One electron in B₃H₃¹⁷⁺, with neighbouring nuclei 0.8 bohr apart

Nuclei of charges 5, 1, 5, 1, 5 and 1 are fixed in order round a regular hexagon of side 0.8 bohr. In atomic units and in the continuum, an electron has h = −∇²/2 − Σ Zₖ/rₖ. Bound its lowest level E.

Final and intermediate bounds are rounded outwards (lower ones down, upper ones up), with their coefficients rounded in the safe direction and distances between nuclei down. Gaps come from the printed bounds.

1. The united atom. With kinetic shares 5/18, 1/18, 5/18, 1/18, 5/18, 1/18, h is an average of atoms of charge 18, so E ≥ −18²/2 = −162.

2. One function on each nucleus. With K = (κ² − ∇²)/2, each 1/rₖ is K/κ on e^(−κrₖ) and at most K/(2κ) on its K-orthogonal complement (Coulomb Sturmians). In K's inner product their normalized overlap is S = (1 + κd)e^(−κd) at distance d. So h's nth level is at least −κ²/2 if Σ Zₖ + λₙ ≤ 2κ, where λₙ is the nth largest eigenvalue of SₖₗZₗ.
At κ = 11.6, S is at most 0.0010 (d = 0.8), 0.0001 (d = 0.8√3) and 0.0001 (d = 1.6), and λ₁ is at most the largest row sum with the weights 1, 0.01, 1, 0.01, 1, 0.01:
nuclei 1, 3 and 5: 5 + 0.02·0.0010 + 10·0.0001 + 0.01·0.0001 ≤ 5.002
nuclei 2, 4 and 6: 1 + (10·0.0010 + 0.02·0.0001 + 5·0.0001)/0.01 ≤ 2.051
As 18 + 5.002 ≤ 2·11.6, E ≥ −11.6²/2 = −67.28.

3. A ball around each nucleus. For any vector field F, −∇² ≥ div F − F². Take F outward, of size Z(1 − x²) with x = r/a, in disjoint balls of radius a, and zero outside. In a ball that leaves the potential −W, with W ≤ Z²(1 − x²)²/2 + 2Zx/a + Σ Zₖ/(dₖ − ax), summed over the other nuclei at distances dₖ. That sum is convex, so it lies below its chord. The resulting quartic is convex for x ≥ 0.6, and below that x² − x⁴/2 ≥ 0.82x². Outside the balls the attraction is harmonic, so it peaks on a surface, where it's below W. Hence E ≥ −max W.
Nuclei 1, 3 and 5, a = 0.52: the chord runs from 2/0.8 + 10/1.385 + 1/1.6 ≤ 10.35 to 2/0.28 + 10/0.865 + 1/1.08 ≤ 19.63, so
W ≤ 22.85 + 28.52x − 25x² + 25x⁴/2 ≤ max(22.85 + 0.6·28.52 − 0.36·20.5, 38.87) = 38.87.
Nuclei 2, 4 and 6, a = 0.28: the chord runs from 10/0.8 + 2/1.385 + 5/1.6 ≤ 17.07 to 10/0.52 + 2/1.105 + 5/1.32 ≤ 24.83, so
W ≤ 17.57 + 14.91x − x² + x⁴/2 ≤ max(17.57 + 0.6·14.91 − 0.36·0.82, 31.98) = 31.98.
So E ≥ −38.87.

4. A trial state. Put e^(−s) at nucleus 1, with s = 5r. Its kinetic energy is (1/2)·5², and its potential is 5·v(s), with v = 1/s − (1/s + 1)e^(−2s).
Charge 5 at the centre: v = 1.
Charge 2 at distance 0.8: s = 4 and v ≥ 0.24958.
Charge 10 at distance 0.8√3: s ≤ 6.9283 and v ≥ 0.14433.
Charge 1 at distance 1.6: s = 8 and v ≥ 0.12499.
So E ≤ (1/2)·5² − 5·(5 + 2·0.24958 + 10·0.14433 + 0.12499) ≤ −22.83.

Result: −38.87 ≤ E ≤ −22.83. Relative to the trial state's total binding, 22.83, the gaps are 610% (united atom), 195% (Sturmians) and 70.3% (balls). The nuclei repel by 30/0.8 + 78/(0.8√3) + 15/1.6 ≥ 103.16, so the total is at least 64.29, above the −25/2 of separated nuclei.

Second case. Nuclei of charges 5, 1, 5, 1, 5 and 1 are fixed in order round a regular hexagon of side 1.2 bohr.

1. The united atom. As in the last case.

2. A ball around each nucleus.
Nuclei 1, 3 and 5, a = 0.78: the chord runs from 2/1.2 + 10/2.078 + 1/2.4 ≤ 6.896 to 2/0.42 + 10/1.298 + 1/1.62 ≤ 13.09, so
W ≤ 19.396 + 19.02x − 25x² + 25x⁴/2 ≤ max(19.396 + 19.02²/(4·20.5), 25.916) ≤ 25.92.
Nuclei 2, 4 and 6, a = 0.42: the chord runs from 10/1.2 + 2/2.078 + 5/2.4 ≤ 11.38 to 10/0.78 + 2/1.658 + 5/1.98 ≤ 16.56, so
W ≤ 11.88 + 9.942x − x² + x⁴/2 ≤ max(11.88 + 0.6·9.942 − 0.36·0.82, 21.322) ≤ 21.33.
So E ≥ −25.92.

3. A trial state. Put e^(−s) at nucleus 1, with s = 5r. Its kinetic energy is (1/2)·5², and its potential is 5·v(s), with v = 1/s − (1/s + 1)e^(−2s).
Charge 5 at the centre: v = 1.
Charge 2 at distance 1.2: s = 6 and v ≥ 0.16665.
Charge 10 at distance 1.2√3: s ≤ 10.393 and v ≥ 0.096218.
Charge 1 at distance 2.4: s = 12 and v ≥ 0.083333.
So E ≤ (1/2)·5² − 5·(5 + 2·0.16665 + 10·0.096218 + 0.083333) ≤ −19.39.

Result: −25.92 ≤ E ≤ −19.39. Relative to the trial state's total binding, 19.39, the gaps are 735% (united atom) and 33.7% (balls). The nuclei repel by 30/1.2 + 78/(1.2√3) + 15/2.4 ≥ 68.77, so the total is at least 42.85, above the −25/2 of separated nuclei.

Third case. Nuclei of charges 5, 1, 5, 1, 5 and 1 are fixed in order round a regular hexagon of side 3 bohr.

1. The united atom. As in the last case.

2. A ball around each nucleus.
Nuclei 1, 3 and 5, a = 1.95: the chord runs from 2/3 + 10/5.196 + 1/6 ≤ 2.758 to 2/1.05 + 10/3.246 + 1/4.05 ≤ 5.233, so
W ≤ 15.258 + 7.604x − 25x² + 25x⁴/2 ≤ max(15.258 + 7.604²/(4·20.5), 10.362) ≤ 15.97.
Nuclei 2, 4 and 6, a = 1.05: the chord runs from 10/3 + 2/5.196 + 5/6 ≤ 4.552 to 10/1.95 + 2/4.146 + 5/4.95 ≤ 6.621, so
W ≤ 5.052 + 3.974x − x² + x⁴/2 ≤ max(5.052 + 0.6·3.974 − 0.36·0.82, 8.526) ≤ 8.53.
So E ≥ −15.97.

3. A trial state. Put e^(−s) at nucleus 1, with s = 5r. Its kinetic energy is (1/2)·5², and its potential is 5·v(s), with v = 1/s − (1/s + 1)e^(−2s).
Charge 5 at the centre: v = 1.
Charge 2 at distance 3: s = 15 and v ≥ 0.066666.
Charge 10 at distance 3√3: s ≤ 25.981 and v ≥ 0.038489.
Charge 1 at distance 6: s = 30 and v ≥ 0.033333.
So E ≤ (1/2)·5² − 5·(5 + 2·0.066666 + 10·0.038489 + 0.033333) ≤ −15.25.

Result: −15.97 ≤ E ≤ −15.25. Relative to the trial state's total binding, 15.25, the gaps are 962% (united atom) and 4.7% (balls). The nuclei repel by 30/3 + 78/(3√3) + 15/6 ≥ 27.51, so the total is at least 11.54, above the −25/2 of separated nuclei.